The bottom of a frustrated band on an infinite decorated chain of three sites per cell

The operator cᵢ† puts a particle on site i. H is the sum of h over all shifts of the site numbers by multiples of 3. Enclose the lowest one-particle energy E₀ for
  (a) h = (c₁†c₂ − c₁†c₅ + c₂†c₃ + c₂†c₅ + c₂†c₆ + h.c.) + 2c₃†c₃
  (b) h = (2c₁†c₂ + 2c₁†c₅ + 2c₂†c₃ + c₂†c₅ − c₂†c₆ + h.c.)
  (c) h = (2c₁†c₂ − c₁†c₅ + c₂†c₃ − c₂†c₅ − c₂†c₆ + h.c.) − c₁†c₁ + c₂†c₂ + c₃†c₃
  (d) h = (c₁†c₂ − c₁†c₅ + c₂†c₃ − c₂†c₅ + 2c₂†c₆ + h.c.) + 2c₁†c₁ − c₂†c₂ − c₃†c₃

Bounds are rounded outwards (lower ones down, upper ones up). Percentages come from the rounded numbers as printed.

(a) For amplitudes that gain a phase z = exp(ik) per cell, H becomes
  [0, 1 − z, 0]
  [1 − z⁻¹, z + z⁻¹, 1 + z]
  [0, 1 + z⁻¹, 2]
Making every hopping negative can only lower E₀, as replacing ψ by |ψ| shows. The least ratio Hψ/ψ of any positive ψ is then a lower bound (Barta). With all hoppings negative and z = 1, (1, 2, 1) goes to (−4, −8, −2), so E₀ ≥ −4.

With the true signs, and x = cos k in [−1, 1], the leading minors of H + 3.3 are
  3.3
  8.6x + 8.89 ≥ 0.29, least at x = −1
  38.98x + 40.517 ≥ 1.537, least at x = −1
The last is never negative and the others are positive, so by Sylvester's criterion E₀ ≥ −3.3. But det(H + 3.2) = 37.28x + 36.448 is −0.832 at x = −1, so a level lies below −3.2.

Hence −3.3 ≤ E₀ ≤ −3.2, a gap of 2.6% of the upper bound's depth below the spectrum's mean (at 2/3). Numerically (uncertified) E₀ ≈ −3.2361, so the lower bound has 64% of the slack.

(b) Now H(z) is
  [0, 2 + 2z, 0]
  [2 + 2z⁻¹, z + z⁻¹, 2 − z]
  [0, 2 − z⁻¹, 0]
With all hoppings negative and z = 1, (4, 6, 3) goes to (−24, −37, −18), so E₀ ≥ −37/6 ≥ −6.17.

With the true signs, the leading minors of H + 4.2 are
  4.2
  0.4x + 9.64 ≥ 9.24, least at x = −1
  18.48x + 19.488 ≥ 1.008, least at x = −1
So E₀ ≥ −4.2. But det(H + 4.1) = 17.22x + 15.621 is −1.599 at x = −1, so a level lies below −4.1.

Hence −4.2 ≤ E₀ ≤ −4.1, a gap of 2.4% of the upper bound's depth below the spectrum's mean (at 0). Numerically E₀ ≈ −4.1623, so the upper bound has 62% of the slack.

(c) Now H(z) is
  [−1, 2 − z, 0]
  [2 − z⁻¹, 1 − z − z⁻¹, 1 − z]
  [0, 1 − z⁻¹, 1]
With all hoppings negative and z = 1, (7, 8, 3) goes to (−31, −35, −13), so E₀ ≥ −31/7 ≥ −4.43.

With the true signs, the leading minors of H + 2.9 are
  1.9
  0.2x + 2.41 ≥ 2.21, least at x = −1
  4.58x + 5.599 ≥ 1.019, least at x = −1
So E₀ ≥ −2.9. But det(H + 2.8) = 5.12x + 3.392 is −1.728 at x = −1, so a level lies below −2.8.

Hence −2.9 ≤ E₀ ≤ −2.8, a gap of 3.2% of the upper bound's depth below the spectrum's mean (at 1/3). Numerically E₀ ≈ −2.8639, so the upper bound has 64% of the slack.

(d) Now H(z) is
  [2, 1 − z, 0]
  [1 − z⁻¹, −1 − z − z⁻¹, 1 + 2z]
  [0, 1 + 2z⁻¹, −1]
With all hoppings negative and z = 1, (1, 3, 2) goes to (−4, −17, −11), so E₀ ≥ −17/3 ≥ −5.67.

With the true signs, the leading minors of H + 5.2 are
  7.2
  −12.4x + 28.24 ≥ 15.84, least at x = 1
  −80.88x + 82.608 ≥ 1.728, least at x = 1
So E₀ ≥ −5.2. But det(H + 5.1) = −78.42x + 75.651 is −2.769 at x = 1, so a level lies below −5.1.

Hence −5.2 ≤ E₀ ≤ −5.1, a gap of 2.0% of the upper bound's depth below the spectrum's mean (at 0). Numerically E₀ ≈ −5.1623, so the upper bound has 62% of the slack.